Two-dimensional H₂⁺ at a bond length of 5, odd in x: a short moment bootstrap, with its complete proof

An electron moves in the xz plane around two fixed nuclei on the z axis: A, of charge 1, at z = −2.5, and B, of charge 1, at z = 2.5. Its distances are a from A and b from B. E is the lowest level that is odd in x. In atomic units, without the constant Coulomb energy between A and B,
  H = −∇²/2 + V, with V = −1/a − 1/b.
A large variational calculation gives E ≈ −0.448349 (computed), and the continuum for this symmetry starts at 0. The task is to bound E from below without a basis set, by a proof that can be checked by hand.

Use the elliptic coordinates λ = (a + b)/5 and μ = (a − b)/5, and let p = λ² − μ², so that λ ≥ 1, −1 ≤ μ ≤ 1 and V = −4λ/(5p). The lowest state is unique and has no nodes beyond those that its symmetry forces, so it is χ times a function of λ and μ that is even in μ, where χ = x. As ∇²χ = 0, ∇²(χf) = χΔf, where Δf = ∇²f + 2∇χ·∇f/χ. Then
  |∇λ|² = 4(λ² − 1)/(25p), |∇μ|² = 4(1 − μ²)/(25p), ∇λ·∇μ = 0, Δλ = 12λ/(25p), Δμ = −12μ/(25p).

Let ψ be the lowest state, ⟨X⟩ the mean of X with weight |ψ|², and g = ∇ ln(ψ/χ). For any function f, ⟨f(H − E)⟩ = 0, which after integrating by parts reads
  ⟨f|g|²/2 + f(V − E) − Δf/4⟩ = 0.
For any vector field Y, integrating by parts gives
  ⟨Y·g + div Y/2⟩ = 0,
where div includes the weight |χ|², so that div(h∇v) = ∇h·∇v + hΔv. Here Y and ∇f must stay bounded near the charges, have no jumps, and grow at most like a power, so that no boundary term is left. The bootstrap keeps a few of these identities, forgets that they come from a wave function, and allows any probability distribution of the configuration and of g that satisfies them. The bound is the lowest energy of any allowed distribution. An identity that this distribution already satisfies can't improve it alone. One that it violates may not either, if other distributions tie with it. To prove a bound, add the identities with multipliers, so that f and Y become sums. Completing the square in g gives
  ⟨f(V − E) − Δf/4 + div Y/2 − |Y|²/(2f)⟩ ≤ 0, provided that f ≥ 0.
So if the function in these brackets is nowhere negative with E₀ in place of E, then (E − E₀)⟨f⟩ ≥ 0, and E ≥ E₀. “Proved” means that this was verified rigorously for all configurations by Bernstein subdivision. Proved bounds are rounded outwards. Limits are for ε → 0⁺, and a vanishing probability can still add to a mean that is large there. The distributions are rounded, so they meet even the kept identities only to within about 3% of their terms.

Each round scans a list of 15 simple identities for single additions, taking each f with its matching Y. It also looks for groups, by adding all the identities up to some degree and, if they gain, dropping the least useful in turn. It sets aside additions that gain too little, are numerically doubtful, or would make more than 7 identities in all. Of the rest it keeps the one with the largest estimate of ln(old gap/new gap)/(n + 1), even if another has a better bound. Here n is the number of identities added, and the gap is to the computed E. Any other additions shown are picked afterwards, and only if their bounds are worse and don't nearly tie. The tests on the distributions also come afterwards, and play no part in the choice.

Start with (1) and (2):
  (1) f = 1: ⟨|g|²⟩/2 − 4⟨λ/p⟩/5 − E = 0.
  (2) Y = ∇λ: ⟨∇λ·g⟩ + 6⟨λ/p⟩/25 = 0.
With f = 1 and Y = 3.34∇λ, E ≥ −0.9 is proved.
The allowed distribution with the lowest energy is about this one (computed), which no wave function has:
  probability 1 at λ = 2, μ = 1 (on the axis, 2.5 from B), with g = −3.34∇λ
  probability 3.1ε at λ = 1 + ε, μ = 1 (at B), with g = −3.34∇λ

Round 1. Some of the candidate identities, tested on this distribution with E = −0.9:
  (3) Y = μ∇μ: ⟨μ∇μ·g⟩ + 2⟨1/p⟩/25 − 8⟨μ²/p⟩/25 = 0.
    Here the left side is 0 + 0.151 − 0.603 ≈ −0.452.
  (4) Y = μ³∇μ: ⟨μ³∇μ·g⟩ + 6⟨μ²/p⟩/25 − 12⟨μ⁴/p⟩/25 = 0.
    Here the left side is 0 + 0.452 − 0.904 ≈ −0.452.
  (5) f = λ: ⟨λ|g|²⟩/2 − 3⟨λ/p⟩/25 − 4⟨λ²/p⟩/5 − E⟨λ⟩ = 0.
    Here the left side is 1.78 − 0.27 − 2.31 + 1.80 ≈ 1.00.
  (6) Y = λ∇λ: ⟨λ∇λ·g⟩ + 8⟨λ²/p⟩/25 − 2⟨1/p⟩/25 = 0.
    Here the left side is −1.07 + 0.92 − 0.15 ≈ −0.30.
  (7) Y = λμ∇μ: ⟨λμ∇μ·g⟩ + 2⟨λ/p⟩/25 − 8⟨λμ²/p⟩/25 = 0.
    Here the left side is 0 + 0.177 − 0.709 ≈ −0.532.
Adding identities to those kept so far would give (computed):
  (3): E ≥ −0.46
  (4): E ≥ −0.53
  (5) and (6): no gain (meaning under about 1% of what is left to gain)
  (7): E ≥ −0.47
Keep (3). With f = 1 and Y = 2.13∇λ − 1.5μ∇μ, E ≥ −0.4645 is proved.
The allowed distribution with the lowest energy is about this one (computed), which no wave function has:
  probability 1 at λ = 1.41, μ = 0.66 (1.9 from B), with g = −2.13∇λ + 0.99∇μ

Round 2. Some of the candidate identities, tested on this distribution with E = −0.4645:
  (4) as above.
    Here the left side is 0.0166 + 0.0673 − 0.0587 ≈ 0.0252.
  (5) as above.
    Here the left side is 0.37 − 0.11 − 1.02 + 0.65 ≈ −0.11.
  (6) as above.
    Here the left side is −0.306 + 0.410 − 0.052 ≈ 0.052.
  (8) f = λ²: ⟨λ²|g|²⟩/2 + 2⟨1/p⟩/25 − 8⟨λ²/p⟩/25 − 4⟨λ³/p⟩/5 − E⟨λ²⟩ = 0.
    Here the left side is 0.52 + 0.05 − 0.41 − 1.44 + 0.92 ≈ −0.36.
  (9) Y = λ²∇λ: ⟨λ²∇λ·g⟩ + 2⟨λ³/p⟩/5 − 4⟨λ/p⟩/25 = 0.
    Here the left side is −0.431 + 0.722 − 0.145 ≈ 0.146.
Adding identities to those kept so far would give (computed):
  (4): E ≥ −0.4562
  (5) and (6): E ≥ −0.4614
  (8) and (9): no gain
Keep (4). The optimum is near f = 1 and Y = 2.1∇λ + (0.365μ³ − 1.68μ)∇μ.
The search goes on, and adds identities in two more rounds. A short proof is then sought for each round in turn, from the last back, and this is the latest round that gives one. The best bound proved along the way, by Bernstein subdivision, is E ≥ −0.4506, with f = 1 − 0.068λ + 0.02λ² and Y = (1.818 + 0.11λ)∇λ + (0.33μ³ − 1.562μ)∇μ.

For a short proof, settle for E₀ = −0.457. Try larger and larger scales for the multipliers, rounding them to whole numbers one at a time and optimizing the rest again. The shortest proof found has f = 19 and Y = 40∇λ + (7μ³ − 32μ)∇μ. Then
  Δf = 0
  div Y = −4(32 − 120λ − 149μ² + 42μ⁴)/(25p)
  |Y|² = 256(λ² − 1)/p + 4(1 − μ²)(7μ³ − 32μ)²/(25p)
  U = f(V − E₀) − Δf/4 + div Y/2 = 0.001(8683p − 80(32 + 70λ − 149μ² + 42μ⁴))/p
No term of f is negative, so it remains to show that 2fU ≥ |Y|². Multiply by D = 500(λ² − μ²), which is positive:
  2DU = −2560 − 5600λ + 8683λ² + 3237μ² − 3360μ⁴
  D|Y|² = −128000 + 128000λ² + 81920μ² − 117760μ⁴ + 39760μ⁶ − 3920μ⁸
  N = D(2fU − |Y|²) = 79360 − 106400λ + 36977λ² − 20417μ² + 53920μ⁴ − 39760μ⁶ + 3920μ⁸
N/(Df²) is lowest near λ = 1.5, μ = 0.51, so try simple squares, including some that are small there, along with factors that can't be negative in any configuration, and choose among them by linear programming:
  N = 630(10 − 7λ)² + 1940(1 − 4μ²)²(1 − μ²) + 1520(3 − 2λ)² + 2880μ⁴(1 − μ²)² + 740(1 − μ²)⁴ + 40λ + 27λ² + 3μ² + 40μ⁴ + 300μ⁸
In the final forms, every term is a product of squares and of factors that are nonnegative in the allowed ranges, so N ≥ 0 everywhere, and E ≥ −0.457.